The mean square radius and inner probability of a quark pair in the Cornell potential, for l = 2

One particle moves in the 3D continuum with H = −½∇² + V, where V = −1/r + r. Its lowest state with angular momentum l = 2 is ψ, with energy E₀. Enclose the mean square radius ⟨r²⟩ and the inner probability P that r < 2, using trial functions that are r² exp(−κr) times a polynomial of n terms. Bounds are rounded outwards. Widths are taken from the printed bounds; other table entries, intermediate steps and diagnostics use unrounded values.

The bound τ is rounded up, except where it multiplies another number. The table's energies E are rounded up too.

As r is convex in 1/r, it lies above its tangent at r = 7/3, 14/3 − 49/(9r). So V ≥ 14/3 − 58/(9r), and the second l = 2 level is at least β = 14/3 − (58/9)²/32 = 2183/648 ≈ 3.368.

Take the radial trial function φ = g = r² exp(−8r/5). Averages over the density g²r² are [rᵏ] = (k + 6)!/(720×(16/5)ᵏ). Hφ = hg, with h = 19/(5r) − 32/25 + r. So E = [h] = 152/75 − 32/25 + 35/16 = 3521/1200 ≈ 2.9342, and [h²] = 46208/9375 − 9728/1875 + 5774/625 − 28/5 + 175/32 = 2654321/300000 ≈ 8.84774, which before rounding leaves the variance σ² ≈ 0.23840. By Temple and Eckart, φ's angle to ψ has tan θ ≤ τ = σ/(β − E) = 0.48826/0.43466 ≈ 1.1234.

A small angle alone does not bound an unbounded A. But expanding ⟨ψ|A|φ⟩ about either state shows that their means differ by at most τ(Δ + Δ_ψ), where Δ and Δ_ψ are the standard deviations of A in φ and ψ. For A = r², φ has ⟨A⟩ = 175/32 ≈ 5.469 and ⟨A²⟩ = 196875/4096, so Δ = 4.261. The gap limits ψ's spread: Aψ's excited part has the energy ½⟨A′²⟩, so Δ_ψ² ≤ ⟨A′²⟩/(2(β − E)) = 4.601⟨r²⟩. The unknown X = ⟨r²⟩ then obeys X ≤ 10.26 + 2.410√X, so X ≤ 21.41. From below, A ≥ 0 is enough (Weinhold): ⟨A⟩ ≥ ⟨ψ|A|φ⟩²/5.469 ≥ (5.469 − 1.123×4.261)²/(5.469(1 + τ²)) ≈ 0.03760.

In φ, P = 1 − 326.40 exp(−32/5) ≈ 0.4577 = sin²(0.7430). A projector's angle changes by at most θ ≤ 0.8435, so P lies in [0.00, 1.00].

Each row takes the round κ with the least τ, in a range set by a numerical estimate of ⟨r⟩, with round coefficients up to n = 2 and Ritz vectors beyond, all evaluated in exact rationals. The times leave out the search:
n | κ | ms | E | σ | τ | ⟨r²⟩ in φ | in ψ | P in φ | in ψ
1 | 8/5 | 0.3 | 2.93417 | 0.488 | 1.13 | 5.469 | [0.0, 21.5] | 0.4577 | [0.00, 1.00]
2 | 2 | 1 | 2.88876 | 0.222 | 0.462 | 5.419 | [2.0, 10.2] | 0.4331 | [0.079, 0.834]
3 | 5/2 | 1 | 2.86743 | 0.107 | 0.213 | 4.900 | [3.49, 6.67] | 0.4727 | [0.271, 0.679]
4 | 3 | 2 | 2.86354 | 0.0709 | 0.141 | 4.756 | [3.90, 5.84] | 0.4765 | [0.339, 0.615]
6 | 9/4 | 4 | 2.86311 | 0.0113 | 0.0224 | 4.742 | [4.61, 4.91] | 0.4745 | [0.452, 0.497]
8 | 7/3 | 5 | 2.86309 | 0.00252 | 0.00500 | 4.741 | [4.712, 4.777] | 0.4743 | [0.469, 0.480]
12 | 3 | 8 | 2.86308 | 3.83×10⁻⁵ | 7.57×10⁻⁵ | 4.74048 | [4.74004, 4.74102] | 0.47429 | [0.47421, 0.47437]

The last intervals are 0.021% and 0.034% of their middles wide. Finite differences (uncertified) give ⟨r²⟩ = 4.740 and P = 0.4743, and the rest of the spectrum from 4.04, so β keeps 43% of the gap. The worked φ's true tan θ is 0.18, against 1.2. For ⟨r²⟩, the true Δ_ψ is 2.83, against the last row's bound of 4.33.